Uncertainty principles compared for a three-term power-law potential in three dimensions

A particle in three dimensions has H = −∇² + V with V = r⁴/4 − r + 6/r² (ħ²/2m = 1). E₀ is its lowest energy with angular momentum ℓ = 2. Find which inequalities for the kinetic energy T bound E₀, and how well.

Bounds are rounded outwards (lower ones down, upper ones up). Gaps and percentages come from the rounded numbers as printed.

Writing ψ = r²Yf(r), with Y a spherical harmonic, makes f a radial function in 7 dimensions, with ∇²f = f″ + 6f′/r and weight r⁶.

The radial field r^q has divergence (q + 6)r^(q − 1), so Cauchy–Schwarz gives 4T⟨r^(2q)⟩ ≥ (q + 6)²⟨r^(q − 1)⟩². The power means ⟨r^k⟩^(1/k) grow with k.

Hardy, q = −1. T ≥ (25/4)⟨1/r²⟩, so H ≥ U = r⁴/4 − r + 49/(4r²), and
  r²(U − 55/12) = r⁶/4 − r³ − 55r²/12 + 49/4 = (r − 7/4)²(r⁴/4 + 7r³/8 + 147r²/64 + 279r/64 + 1753/1792) + (57245/21504)(r − 399/214)² ≥ 0
gives E₀ ≥ 55/12 > 4.58.

Coulomb, q = 0. With s = 1/⟨1/r⟩, T ≥ 9/s². But ⟨r⟩ ≥ s points the wrong way for −r, so the minimum of s⁴/4 − s + 15/s², about 5.451, is not shown to be a bound.

Heisenberg, q = 1. With s = √⟨r²⟩, T ≥ 49/(4s²), while ⟨r⁴⟩ ≥ s⁴, ⟨r⟩ ≤ s and ⟨1/r²⟩ ≥ 1/s². So ⟨H⟩ ≥ F = s⁴/4 − s + 73/(4s²), and
  s²(F − 19/3) = s⁶/4 − s³ − 19s²/3 + 73/4 = (s − 15/8)²(s⁴/4 + 15s³/16 + 4928s²/1875 + 18688s/3375 + 1168/225) + 4057s⁴/480000 + 79199s³/3456000 ≥ 0
gives E₀ ≥ 19/3 > 6.33.

Upper bound. The mean energy of any trial state is at least E₀. The state f = r e^(−a²r²/2) has ⟨rⁿ⁺²⟩/⟨rⁿ⟩ = (n + 9)/(2a²) and ⟨r⟩ = 128/(35√π·a), and kinetic energy 39a²/14. So ⟨H⟩ = 39a²/14 + 99/(16a⁴) − 128/(35√π·a) + 12a²/7, which has a minimum near a = 1.16, and a = 7/6 gives E₀ ≤ 91/24 + 8019/2401 − 768/(245√π) + 7/3 < 7.70.

So 6.33 ≤ E₀ ≤ 7.70, a gap of 26% of the height above the bottom of the well (5.23). Numerically (uncertified) E₀ ≈ 7.616. On the same scale the lower bounds 4.58 and 6.33 miss it by 58% and 25%, and the upper by 1.6%.